8 repelling beads joined by 13 springs

Classical beads a to h move in a plane. Each of the springs ab, ac, ad, bc, be, bf, cd, ch, de, df, ef, fg, gh has the energy r²/2, and each of the 28 pairs of beads adds −ln r, r being their distance. Springs can cross. Enclose the lowest energy E₀.

Bounds are rounded outwards (lower ones down, upper ones up), the best c down, and energies in other dimensions up. Unless stated otherwise, gaps come from the printed bounds.

For any w > 0, −ln r ≥ m(w) − wr²/2 with m = (1 + ln w)/2, and equality at w = 1/r². Giving each pair a weight w leaves Σ m(w) plus a quadratic form in the positions, with the matrix Ω = L − L(w), where L is the springs' graph Laplacian and L(w) that of the weights. So Ω ⪰ 0 proves E₀ ≥ Σ m(w).

Equal weights. The degrees are 3, 4, 4, 4, 3, 4, 2, 2, and det(λ − L) = λ(λ − 2)(λ − 3)(λ − 4)(λ − 5)(λ³ − 12λ² + 41λ − 32). Its lowest nonzero root, 1.1049, must cover the eigenvalue 8w of L(w), so w = 0.1381 (rounded down) and E₀ ≥ −13.72.

Paths. There are 13, 13, 2 pairs at graph distances D = 1, 2, 3. Try w = c/D². By Cauchy–Schwarz a pair's r² is at most D times the sum of r² along a shortest path, so it loads each spring there by c/D, shared equally among such paths. The loads, divided by c, are
ch fg: 1 + 4/2 + 1/3 = 3.3333
bc bf cd df: 1 + (9/4)/2 + (1/3)/3 = 2.2361
gh: 1 + 2/2 + (2/3)/3 = 2.2222
ab ad be de: 1 + (5/4)/2 + (1/3)/3 = 1.7361
ac ef: 1 + 1/2 + (1/3)/3 = 1.6111
Loads up to 1 keep Ω ⪰ 0, so c ≈ 0.3000. The unrounded c gives m ≈ −0.1020, −0.7951, −1.2006 and E₀ ≥ −14.07. Testing Ω directly allows c = 0.4227, for −9.27.

Free weights. E is convex in the Gram matrix of the beads, so its minimum in 7 dimensions is easy to find, and its unrounded distances give the best w, here rounded down.
pairs | D | r | w | m | r in 2D
ab ad be de | 1 | 1.299 | 0.592 | 0.2379 | 1.18–1.38
ac ef | 1 | 1.262 | 0.628 | 0.2674 | 1.23
bc bf cd df | 1 | 1.431 | 0.488 | 0.1413 | 1.14–1.68
ch fg | 1 | 1.987 | 0.253 | −0.1872 | 2.00
gh | 1 | 1.405 | 0.506 | 0.1594 | 1.44
ae | 2 | 2.241 | 0.199 | −0.3072 | 2.36
af ce | 2 | 2.431 | 0.169 | −0.3889 | 2.52
ah eg | 2 | 3.249 | 0.0947 | −0.6785 | 3.23
bd | 2 | 1.112 | 0.808 | 0.3934 | 0.83
bg bh dg dh | 2 | 3.007 | 0.11 | −0.6036 | 2.58–3.38
cf | 2 | 1.927 | 0.269 | −0.1565 | 2.06
cg fh | 2 | 2.580 | 0.15 | −0.4486 | 2.64
ag eh | 3 | 3.702 | 0.0729 | −0.8093 | 3.72
Ω has the diagonal 0.652, 0.812, 1.555, 0.812, 0.652, 1.555, 0.703, 0.703, and exact elimination finds only the positive pivots 0.652, 0.557, 0.347, 0.008, 0.419, 0.007, 0.006. So E₀ ≥ −5.30. Weights of 14 digits (<0.01 s) give −5.28, and with the best of 150 descents in 2D,
−5.28 ≤ E₀ ≤ −4.94.

Relative to the spring energy, which the virial theorem fixes at 14, the gap is 63% with equal weights, 65% with paths, 31% with the best c and 2.4% with free weights. The relaxed optimum spans 3 dimensions (numerically), with Σx² = 12.5, 5.35, 0.618 along its principal axes. The trial has Σx² = 12.8, 5.93. Of the gap, from unrounded values, 0.9% is the quadratic form Ω, and the tangents lose 99.1%, led by the rows of bc (44.2%), bg (22.2%) and bd (21.3%). The best energies found in 1D (−0.30) and in 3D (−5.27) obey the same bound.